Quantum Max Cut on a graph with 9 vertices and 11 edges

On 9 qubits, hᵢⱼ = (1 − SWAPᵢⱼ)/2 projects on a singlet. Bound the top eigenvalue λ of Σ hᵢⱼ over the 11 edges 1–2, 2–3, 2–4, 2–9, 3–4, 4–5, 5–6, 6–7, 6–9, 7–8, 8–9.

Bounds are rounded outwards (lower ones down, upper ones up). Percentages come from the printed bounds, and the share of λ that the matching achieves is rounded down.

Any state's score bounds λ from below. A maximum cut, {1,3,5,7,9} | {2,4,6,8}, misses 2–4, and scores 10/2 as a product state. Singlets on the matching 2–9, 3–4, 5–6, 7–8 leave 1/4 on the other edges, and score 4 + 7/4 = 5.75.

From above, a star of d edges has Σh ≤ (d+1)/2, so the positive parts of 2⟨h⟩ − 1 form a fractional matching. Its dual, yᵢ + yⱼ ≥ 1 with y = 1 on {2,4,6,8} (0 elsewhere), gives λ ≤ (11 + 4)/2 = 7.5.

Squares of Hermitian operators are nonnegative, and expand by h² = h and {hᵢⱼ, hᵢₖ} = (hᵢⱼ + hᵢₖ − hⱼₖ)/2.
  (6 − 3(h₁₂ + h₂₉) − 2h₂₃ − h₂₄)² = 36 − 18(h₁₂ + h₂₉) − 13h₂₃ − 7h₂₄ − 3(h₁₃ + h₃₉) − 1.5(h₁₄ + h₄₉) − 4.5h₁₉ − h₃₄, weight 4
  (4 − h₂₄ − 2h₃₄ − 3h₄₅)² = 16 − 4.5h₂₄ − 8h₃₄ − 10.5h₄₅ − h₂₃ − 1.5h₂₅ − 3h₃₅, weight 7
  (2 − (h₅₆ + h₆₇ + h₆₉))² = 4 − 2(h₅₆ + h₆₇ + h₆₉) − 0.5(h₅₇ + h₅₉ + h₇₉), weight 36
  (3 − 2(h₇₈ + h₈₉))² = 9 − 6(h₇₈ + h₈₉) − 2h₇₉, weight 12
  (3 − 2(h₂₃ + h₂₄ + h₃₄))² = 9 − 6(h₂₃ + h₂₄ + h₃₄), weight 2
The weighted sum is ≥ 0, with constant 4×36 + 7×16 + 36×4 + 12×9 + 2×9 = 526. Dropping non-edges, each coefficient of −h should reach 72:
  1–2: 4×18 = 72
  2–3: 4×13 + 7×1 + 2×6 = 71, short by 1
  2–4: 4×7 + 7×4.5 + 2×6 = 71.5, short by 0.5
  2–9: 4×18 = 72
  3–4: 4×1 + 7×8 + 2×6 = 72
  4–5: 7×10.5 = 73.5
  5–6: 36×2 = 72
  6–7: 36×2 = 72
  6–9: 36×2 = 72
  7–8: 12×6 = 72
  8–9: 12×6 = 72
Since h ≤ 1, λ ≤ (526 + 1.5)/72 < 7.3264.

Diagonalization certifies 6.84587 ≤ λ ≤ 6.84588. Measured from the lower end, the stars are 9.6% off and these squares 7.0%. At level k of a hierarchy, a semidefinite program finds the best sum of squares of degree-k polynomials in Paulis or swaps:
  Pauli level 1 (36 moments): λ ≤ 9.5764, 40% off
  swap level 1 (414 moments): λ ≤ 6.9344, 1.3% off
  Pauli level 2 (414 moments, 0.1 s): λ ≤ 6.8642, 0.27% off
  swap level 1 plus products of two edges (976 moments, 0.8 s): λ ≤ 6.84588, <0.001% off

Uncertified ⟨h⟩ at swap level 1 (in brackets, the top eigenstate): 0.81 (0.84) on 1–2, 0.50 (0.51) on 2–3, 0.27 (0.21) on 2–4, 0.53 (0.49) on 2–9, 0.65 (0.66) on 3–4, 0.79 (0.78) on 4–5, 0.59 (0.54) on 5–6, 0.69 (0.69) on 6–7, 0.65 (0.66) on 6–9, 0.76 (0.76) on 7–8, 0.70 (0.70) on 8–9. The relaxation puts 4.021 on the 10 pairs within {5…9}, where a total spin ≥ 1/2 allows (5 − 1)(5 + 3)/8 = 4. That constraint alone gives 6.9314, closing 3% of the gap.

Total spin 9/2 scores 0. For each lower total spin S, the top eigenvalue, and its bound from swap level 1 with ⟨hS²⟩ = S(S+1)⟨h⟩ imposed:
  S = 7/2, irrep [8,1], dimension 9 − 1 = 8: 2.707; bound 2.707
  S = 5/2, irrep [7,2], dimension 36 − 9 = 27: 4.775; bound 4.872
  S = 3/2, irrep [6,3], dimension 84 − 36 = 48: 6.036; bound 6.257
  S = 1/2, irrep [5,4], dimension 126 − 84 = 42: 6.846; bound 6.928
Only S = 1/2 has a bound reaching λ.

By the printed squares alone, the matching achieves 5.75/7.3264 ≥ 78.4% of λ.